Delsarte–Yudin and Cohn–Woo three-point bounds for 23 axes on ℝP³ with the Gaussian core exp(−4r²)

N = 23 undirected axes in ℝ⁴ act as classical particles. Two at an angle θ have the distance r = sin θ. (As unit quaternions they are orientations of a rigid body, and θ is half the rotation angle.) The energy E sums exp(−4r²) over all 253 pairs, and E₀ is its minimum.

Bounds are rounded outwards (lower ones down, upper ones up). The percentages that pairs and triples leave or close come from the printed bounds, and shares of the slack are rounded so that they add up.

With t = cos²θ, a pair has f(t) = exp(4t − 4). The zonal polynomials of ℝP³ are P₁ = (4t − 1)/3, P₂ = (16t² − 12t + 1)/5, P₃ = (64t³ − 80t² + 24t − 1)/7, P₄ = (256t⁴ − 448t³ + 240t² − 40t + 1)/9, … By the addition theorem, each structure factor S_k = 1 + (2/23) Σ_pairs P_k(t) is a sum of squares. For h = Σ c_k P_k,
E = 264.5 c₀ − 11.5 h(1) + Σ_pairs (f − h) + 11.5 Σ_(k≥1) c_k S_k,
so E₀ ≥ 264.5 c₀ − 11.5 h(1) if h ≤ f and c₁, c₂, … ≥ 0.

Where should h touch f? The uniform moments are ⟨t^j⟩ = 1/4, 1/8, 5/64, 7/128, … If S₁ to S_m vanished, a particle's 22 partners would have Σ t^j = 23⟨t^j⟩ − 1 = 19/4, 15/8, 51/64, 33/128, … up to j = m. Rule m, the Gauss or Radau quadrature for these sums, puts w partners at each root t of a polynomial. As f's derivatives are nonnegative, its Hermite interpolant there is an h ≤ f. Each has c_k ≥ 0, and proves E₀ ≥ 11.5 Σ w f. The last column is the rule's own 1 + Σ w P_(m+1)(t), which no real configuration can make negative. All entries are calculated from the unrounded t and w.
m | polynomial | t (w) | f(t) | lower bound | S_(m+1)
1 | 88t − 19 | 0.216 (22) | 0.04344 | 10.99 | −2.7
2 | t(38t − 15) | 0 (9.97), 15/38 (12.03) | 0.01832, 0.08883 | 14.391 | −0.52
3 | 208t² − 96t + 3 | 0.034 (11.83), 0.428 (10.17) | 0.02096, 0.1014 | 14.7109 | 2.4
At m = 4, the rule has a root outside (0, 1). Rule 3 has S₅ = 1.5, S₆ = −0.70, S₇ = 2.0, S₈ = 1.0, S₉ = 1.2. Imposing S_k ≥ 0 up to k = 16 gives 14.7253.

For an explicit h of degree 3, round the nodes to 0.05, 0.05, 0.45, 0.45 (doubled where h is tangent). Calculated unrounded and shown to 6 decimals, f's divided differences are
order 0: 0.022371, 0.022371, 0.110803, 0.110803
order 1: 0.089483, 0.221081, 0.443213
order 2: 0.328995, 0.555329
order 3: 0.565836
h = 0.022371 + 0.089483(t − 0.05) + 0.328995(t − 0.05)² + 0.565836(t − 0.05)²(t − 0.45)
= 0.018083 + 0.083461t + 0.017785t² + 0.565836t³
= 0.085377 + 0.311312 P₁ + 0.226588 P₂ + 0.061888 P₃.
Here f − h = (t − 0.05)²(t − 0.45)² f⁽⁴⁾(ξ)/24 ≥ 0, h(1) = 0.6852 and E₀ ≥ 14.702.

Could real particles follow rule 3? Call its shells A, B. The polynomials ℓ_a = Σ ℓ_ak P_k that are 1 on shell a and 0 on the others are 0.4512 − 1.903 P₁, 0.5488 + 1.903 P₁. Sums of their products would be uniform averages, so a pair in shell c, at t, would carry 23 Σ ℓ_ak ℓ_bk P_k(t)/n_k − ℓ_a(1)δ_bc − ℓ_b(1)δ_ac triangles with the other sides a and b, where n_k = 1, 9 counts harmonics. The table uses the unrounded t and ℓ.
ab on c | Gram determinant (best signs) | count
AA on A | 0.911 | 4.917
AB on A | 0.549 | 5.912
BB on A | 0.268 | 4.258
AA on B | 0.549 | 6.877
AB on B | 0.268 | 4.953
BB on B | 0.276 | 4.218
The counts aren't all integers.

For three distinct particles x, y, z let u = x·y, v = x·z, p = y·z − uv and q = (1 − u²)(1 − v²). The zonal polynomials of the azimuths about x become Q₀ = 1, Q₁ = p, Q₂ = (3p² − q)/2, Q₃ = (5p³ − 3pq)/2, Q₄ = (35p⁴ − 30p²q + 3q²)/8, Q₅ = (63p⁵ − 70p³q + 15pq²)/8, … Averaged over triples, for i, j of the parity of k, M_k[i, j] = 21⟨u^i v^j Q_k⟩ + ⟨u^(i+j) (1 − u²)^k⟩ is positive semidefinite, by the same addition theorem, and the Gram determinant requires q ≥ p². A semidefinite program adds this up to total degree D, and interval arithmetic verifies its bound.
D | moments | nearest shells t (w) with w > 0.06, uncertified | lower bound | seconds
12 | 33 | 0 (5.7), 0.08 (6.5), 0.43 (9.8) | no gain | 0.3
16 | 63 | 0.0002 (4.4), 0.04 (6), 0.16 (2), 0.43 (9.6) | 14.7339 | 0.9
20 | 107 | 0.002 (5.9), 0.05 (3.7), 0.13 (2.6), 0.39 (3.8), 0.45 (6) | 14.7416 | 4.3
24 | 168 | 0.002 (4.1), 0.03 (5.1), 0.15 (3.1), 0.43 (9.7) | 14.7458 | 42
At D = 24 the partners aren't all resolved into sharp shells. Each t is a group's mean, and the rms spread about the means is 0.03.

The best of 1000 numerical descents has, numerically, 10 kinds of site, with t from 0.0003 to 0.571. Its verified energy gives 14.7458 ≤ E₀ ≤ 14.7811. Random positions average 23.589, so the correlation energy (the amount that the upper bound saves) is 8.808. Pairs alone leave 0.63% of the correlation energy. Triples close 0% of that at D = 12, 15.4% at D = 16, 29.2% at D = 20 and 36.7% at D = 24, leaving 0.40%.

At D = 20 the gain over pairs (uncertified) falls to 57% without M₁, 57% without M₂ and 69% without M₃. It stays above 95% without any one of q ≥ p², M₀, M₄ and M₅. These tests don't cover the other constraints. At D = 24, S₁ to S₇ are 0, 0, 0.0013, 2.5, 0.88, 0.30, 0.99 in the relaxed optimum (where 0 means under 10⁻⁴) and 0.00012, 0.0031, 0.020, 2.5, 0.80, 0.40, 1.1 in the trial. On the trial, the certificate's slack comes from penalized triangles (29%), M₂ (23%), M₃ (13%), M₄ (12%), M₀ (11%), M₁ (8%) and smaller terms (4%).